The saturation field of the ionic Hubbard model on the square lattice

Spin-½ electrons move on an infinite two-dimensional lattice with sites A and B in each cell. Each cell's bonds, with the far end's cell offset in brackets, are A–B, B–A(1,0), B–A(0,1), B–A(1,1). Each site has four bonds.

  H = −Σ_bonds t T_ij + Σ_sites [(U/2) q_i² + ε q_i],

with T_ij = Σ_σ (c†_iσ c_jσ + h.c.) and q_i = n_i − 1. Here t = 1 and U = 3; ε = 1 on A; ε = −1 on B. There is n = 1 electron per site. A field adds −ω times the total Sᶻ. What is the least ω = ω_c at which the state with all spins up is a ground state?

Bounds are rounded outwards (lower ones down, upper ones up), and Lanczos's values of Δ up. Percentages come from the printed bounds.

A lower bound on ω_c. The polarized state cannot hop, and is an eigenstate of H with energy 0 per site. If one flipped spin changes H by Δ, a dilute gas of them wins for ω < −Δ. Apply S⁻_A − S⁻_B, summed over the cells R with phase exp(ik·R) at k = (0, 0). Lanczos's recursion from this state has the diagonal elements 0, 3, 3, 3, 3 and squared couplings 16, 24, 38/3, 1354/57. Two vectors give Δ = 1.5 − √(2.25 + 16) ≤ −2.7720, and further ones −4.1759, −4.5704 and −4.8633.
A larger basis has every configuration, up to translation, that H reaches in a few steps from a flip within one site. With 122 of them, the lowest Δ is about −5.011 at k = (0, 0), −4.480 at (0, π/2), −3.025 at (0, π), −4.544 at (π/3, π/3), −3.335 at (2π/3, 2π/3), −2.752 at (π, π/2) and −2.411 at (π, π). At k = (0, 0) the proved bounds are:
steps | configurations | ω_c is at least
1 | 10 | 3.0000
2 | 26 | 4.1759
3 | 50 | 4.6559
4 | 82 | 4.8861
6 | 170 | 5.0851
9 | 362 | 5.1853
12 | 626 | 5.2212
The flip can also fall apart. A hole at k = (0, 0) changes H by at most −2.6231, and a distant down electron at k = (0, 0) by at most −2.6231, so ω_c ≥ 5.2462, which is better.

An upper bound. Spread the terms of one cell of H − ωSᶻ − μ Σ q_i over equivalent places in a cluster operator h. The whole is then a positive sum of symmetric copies of h, so if all spins up is lowest in each, it is an exact ground state. The table has the least ω for which this was proved, with each type of term's total shared equally and with the shares optimized. Sites are named by position, so B10 is site B of cell (1,0).
row | sites | bonds | equal weights | optimized | excess over 5.2462 | seconds
(a) | A00 B00 | 1 | 6.809 | 6.809 | 30% | <0.1
(b) | A00 B00 A01 | 2 | 6.324 | 6.324 | 21% | <0.1
(c) | B00 A01 B01 A11 | 4 | 6.145 | 6.145 | 17% | <0.1
(d) | A00 B00 A01 A10 | 3 | 6.074 | 6.074 | 16% | 0.1
(e) | A00 B00 A01 B01 A11 | 5 | 6.397 | 5.967 | 14% | 0.3
(f) | A00 B00 A01 A10 A11 | 4 | 5.918 | 5.918 | 13% | 0.2
(g) | B00 A01 B01 A10 B10 A11 | 7 | 6.231 | 5.888 | 12% | 0.7
(h) | A00 B00 A01 B01 A10 A11 | 6 | 6.562 | 5.848 | 11% | 0.8
(i) | A00 B00 A01 B01 A10 B10 A11 | 8 | 6.641 | 5.793 | 10% | 3

Row (a), with sites numbered from 1 as listed, has bonds 12. At ω = 6.81 and μ = 0, take
  h = −4 T_12 + 1.5 q_1² + 1.5 q_2² + q_1 − q_2 − 6.81 Sᶻ_1 − 6.81 Sᶻ_2.
All spins up has −6.81. With Sᶻ lower by ½, 1, 3/2, … the lowest levels exceed that by about 0.78, 0.002, 7.59, 13.62. So ω_c ≤ 6.81. The table's 6.809 has a separate certificate, not shown, with less rounded coefficients.

Row (b) has bonds 12 23. At ω = 6.33 and μ = −0.539, take
  h = −4(T_12 + T_23)/2 + 1.5(q_1² + q_3²)/2 + 1.5 q_2² + 1.539(q_1 + q_3)/2 − 0.461 q_2 − 6.33(Sᶻ_1 + Sᶻ_3)/2 − 6.33 Sᶻ_2.
All spins up has −6.33. The levels exceed that by about 0.002, 0.004, 1.17, 2.97, 8.42, 12.66. So ω_c ≤ 6.33. The table's 6.324 has a separate certificate.

Row (g) has bonds 12 14 16 23 36 45 56. At ω = 5.89 and μ = 0, take
  h = −1.225(T_12 + T_14)/2 − 1.25 T_16 − 0.301(T_23 + T_45)/2 − 1.224(T_36 + T_56)/2 + 0.444(q_2² + q_4²)/2 + 1.056 q_6² + 1.056 q_1² + 0.444(q_3² + q_5²)/2 + 0.371(q_2 + q_4)/2 + 0.629 q_6 − 0.629 q_1 − 0.371(q_3 + q_5)/2 − 2.24(Sᶻ_2 + Sᶻ_4)/2 − 3.65 Sᶻ_6 − 3.65 Sᶻ_1 − 2.24(Sᶻ_3 + Sᶻ_5)/2.
All spins up has −5.89. The levels exceed that by about 0.09, 0.0008, 0.47, 0.84, 1.37, 1.76, 2.45, 3.06, 4.68, 5.85, 9.26, 11.78. So ω_c ≤ 5.89. The table's 5.888 has a separate certificate.

Row (h) has bonds 12 23 25 26 34 46. At ω = 5.85 and μ = −0.278, take
  h = −1.493(T_12 + T_25)/2 − 1.964(T_23 + T_26)/2 − 0.543(T_34 + T_46)/2 + 0.499(q_1² + q_5²)/2 + 1.001(q_3² + q_6²)/2 + 1.396 q_2² + 0.104 q_4² + 0.516(q_1 + q_5)/2 + 0.762(q_3 + q_6)/2 − 0.69 q_2 − 0.032 q_4 − 2.172(Sᶻ_1 + Sᶻ_5)/2 − 3.678(Sᶻ_3 + Sᶻ_6)/2 − 5.048 Sᶻ_2 − 0.802 Sᶻ_4.
All spins up has −5.85. The levels exceed that by about 0.0002, 0.0007, 0.33, 0.67, 1.07, 1.67, 2.48, 3.35, 4.20, 5.06, 8.80, 11.70. So ω_c ≤ 5.85. The table's 5.848 has a separate certificate.

Row (i) is best, and equal weights reach only 5.918. Result: 5.2462 ≤ ω_c ≤ 5.793. So no larger complex can lie more than 0.5468 per flip below the best of the trial states. The upper bound comes from row (i), by a separate certificate that is not shown.